A ground-state bootstrap for a spin-½ chain with XIZ, XZX and ZZ terms

Each site n ∈ ℤ has a spin ½, with Pauli matrices Xₙ, Yₙ, Zₙ, and

H = Σₙ [−XₙZₙ₊₂ − 0.5 XₙZₙ₊₁Xₙ₊₂ + 0.75 ZₙZₙ₊₁].

Without a trial state, bound ⟨ZₙZₙ₊₁⟩ and the energy per site, e, in every translation-invariant ground state.

Bounds are rounded outwards (lower ones down, upper ones up). Widths and percentages come from the printed bounds.

A ground state is stationary and no local operator A can lower its energy, so ⟨[H, A]⟩ = 0 and ⟨A†[H, A]⟩ ≥ 0. Here

[H, Xₙ] = 2i(0.75Zₙ₋₁Yₙ + 0.75YₙZₙ₊₁ − Xₙ₋₂Yₙ − 0.5Xₙ₋₁YₙXₙ₊₁),
[H, Yₙ] = 2i(−0.75Zₙ₋₁Xₙ − 0.75XₙZₙ₊₁ + Xₙ₋₂Xₙ − ZₙZₙ₊₂ − 0.5Xₙ₋₂Zₙ₋₁Zₙ + 0.5Xₙ₋₁XₙXₙ₊₁ − 0.5ZₙZₙ₊₁Xₙ₊₂),
[H, Zₙ] = 2i(YₙZₙ₊₂ + 0.5Xₙ₋₂Zₙ₋₁Yₙ + 0.5YₙZₙ₊₁Xₙ₊₂).

A semidefinite program over locally translation-invariant density matrices on four spins gives only ⟨ZₙZₙ₊₁⟩ ≥ −1. Each line adds one equation, or the real part of one inequality, rescaled and with its strings translated to the origin. It was picked for its gain and brevity, from up to 12 violated ones tried at that step. Its value at the previous optimum and the program's new bound follow.
- A = Y₁: ⟨3X₁Z₂ + 3Z₁X₂ − 4X₁X₃ + 4Z₁Z₃ − 2X₁X₂X₃ + 2X₁Z₂Z₃ + 2Z₁Z₂X₃⟩ = 0 (was 4.00), and now ⟨ZₙZₙ₊₁⟩ ≥ −0.881.
- A = Z₁Y₂: ⟨3X₁ + 2X₁Z₃ − 4X₁Z₂X₃ − 4Y₁Y₂Z₃ + 3Z₁X₂Z₃ + 4Z₁Z₂Z₄ − 2X₁Z₂Y₃Y₄ + 2Z₁Z₂Z₃X₄⟩ = 0 (was 3.14), and now ⟨ZₙZₙ₊₁⟩ ≥ −0.807.
- A = Y₁Z₂: ⟨3X₁ + 2Z₁X₃ + 3Z₁X₂Z₃ + 4Z₁Z₂Z₃ − 4Y₁Y₂Z₄ − 4X₁X₃Z₄ + 2X₁Z₂Z₃Z₄ − 2Y₁Y₂Z₃X₄⟩ = 0 (was 1.09), and now ⟨ZₙZₙ₊₁⟩ ≥ −0.801.
- A = Y₁X₂: ⟨2X₁X₂ − 4X₁Y₂Y₃ + 3Y₁Y₂Z₃ − 3Z₁X₂X₃ − 4Z₁X₂Z₃ + 4X₁X₃X₄ − 2X₁Z₂Z₃X₄⟩ = 0 (was 0.73), and now ⟨ZₙZₙ₊₁⟩ ≥ −0.797.

Starting afresh from ⟨ZₙZₙ₊₁⟩ ≤ 1:
- A = 3X₂ − iZ₁Y₂: ⟨4X₁Z₂ − 10Z₁Z₂ + 8X₁Z₃ − 3Z₁Z₃ + 4X₁Z₂X₃⟩ ≥ 3 (was −13.00), and now ⟨ZₙZₙ₊₁⟩ ≤ 0.457.
- A = 2X₁ + 2X₂ − iY₁Z₂: ⟨6X₁X₂ − 12Y₁Y₂ + 27Z₁Z₂ − 22X₁Z₃ + 6Z₁Z₃ − 8X₁Z₄ − 11X₁Z₂X₃ + 4Z₁X₂X₃⟩ ≤ −6 (was −2.23), and now ⟨ZₙZₙ₊₁⟩ ≤ 0.445.
- A = Y₁: ⟨3X₁Z₂ + 3Z₁X₂ − 4X₁X₃ + 4Z₁Z₃ − 2X₁X₂X₃ + 2X₁Z₂Z₃ + 2Z₁Z₂X₃⟩ = 0 (was 2.29), and now ⟨ZₙZₙ₊₁⟩ ≤ 0.428.
- A = X₁Y₂: ⟨2X₁X₂ + 4X₁X₂X₃ − 3X₁X₂Z₃ + 3Z₁Y₂Y₃ − 4X₁Z₂Z₄ − 4X₁Y₃Y₄ − 2X₁Z₂Z₃X₄⟩ = 0 (was 1.76), and now ⟨ZₙZₙ₊₁⟩ ≤ 0.418.

Starting afresh from e ≤ 1.186:
- A = X₁ + 2iY₁X₂ + 2iZ₁Y₂: ⟨4X₁ + 10X₁X₂ + 43Z₁Z₂ − 62X₁Z₃ − 6Z₁X₃ + 8X₁X₄ − 4X₁X₂Z₃ + 8X₁Y₂Y₃ − 21X₁Z₂X₃ + 8X₁Z₂Z₄⟩ ≤ 0 (was 77.93), and now e ≤ 0.374.
- A = X₁ + 2iY₁ − X₁Z₂: ⟨8X₁ − 15Z₁ + 18Z₁Z₂ + 4X₁X₃ − 22X₁Z₃ + 6Z₁Z₃ − 8X₁Z₄ − 14X₁Z₂X₃ − 3Z₁Z₂Z₃ + 4X₁Z₃Z₄⟩ ≤ −6 (was 18.44), and now e ≤ 0.156.
- A = X₂ − 2iY₂ + 2Z₁X₂: ⟨8X₁ − 18Z₁ + 16X₁Z₂ − 27Z₁Z₂ + 4X₁X₃ + 34X₁Z₃ − 12Z₁Z₃ + 17X₁Z₂X₃ + 8X₁Z₂Z₃ − 6Z₁Z₂Z₃⟩ ≥ 12 (was −18.78), and now e ≤ 0.061.

The state may be averaged over complex conjugation and over the Pauli strings that commute with H, which settles many equations. With the remaining ones that fit the window (for single strings A within it), and the inequalities of all A on k adjacent spins, the bounds are as follows. Widths are those of e, relative to the estimate |e| ≈ 1.08291 from the trial state below.

spins | k | equations | ⟨ZₙZₙ₊₁⟩ | e | width / |e| | time
3 | 1 | 1 | −0.882 to 0.526 | −1.285 to 0.168 | 134% | 0.05 s
4 | 2 | 5 | −0.785 to 0.349 | −1.235 to −0.272 | 89% | 0.1 s
5 | 3 | 22 | −0.725 to 0.026 | −1.0975 to −0.612 | 45% | 2 s
6 | 3 | 92 | −0.712 to −0.013 | −1.089 to −0.622 | 43% | 31 s

A matrix-product state of bond dimension 32 has ⟨ZₙZₙ₊₁⟩ = −0.6815 and proves e ≤ −1.08291. On five spins:

conditions | ⟨ZₙZₙ₊₁⟩
equations only | −0.745 to 0.792
equations, k = 1 | −0.745 to 0.377
equations, k = 2 | −0.744 to 0.273
equations, k = 3 | −0.725 to 0.026
e ≤ −1.08291 only | −0.773 to −0.487
equations, k = 3, e ≤ −1.08291 | −0.706 to −0.539

The interval from commutators, of width 0.751, is 2.6 times wider than the one from the trial energy, of width 0.286. On five spins positivity alone gives e ≥ −1.1003, and commutators raise that to −1.0975, closing about 16% of its gap to −1.08291. Without a trial state, the best bounds are −0.712 ≤ ⟨ZₙZₙ₊₁⟩ ≤ −0.013 and −1.089 ≤ e ≤ −0.622. They come from the first table's row for six spins. The programs' certificates are not printed.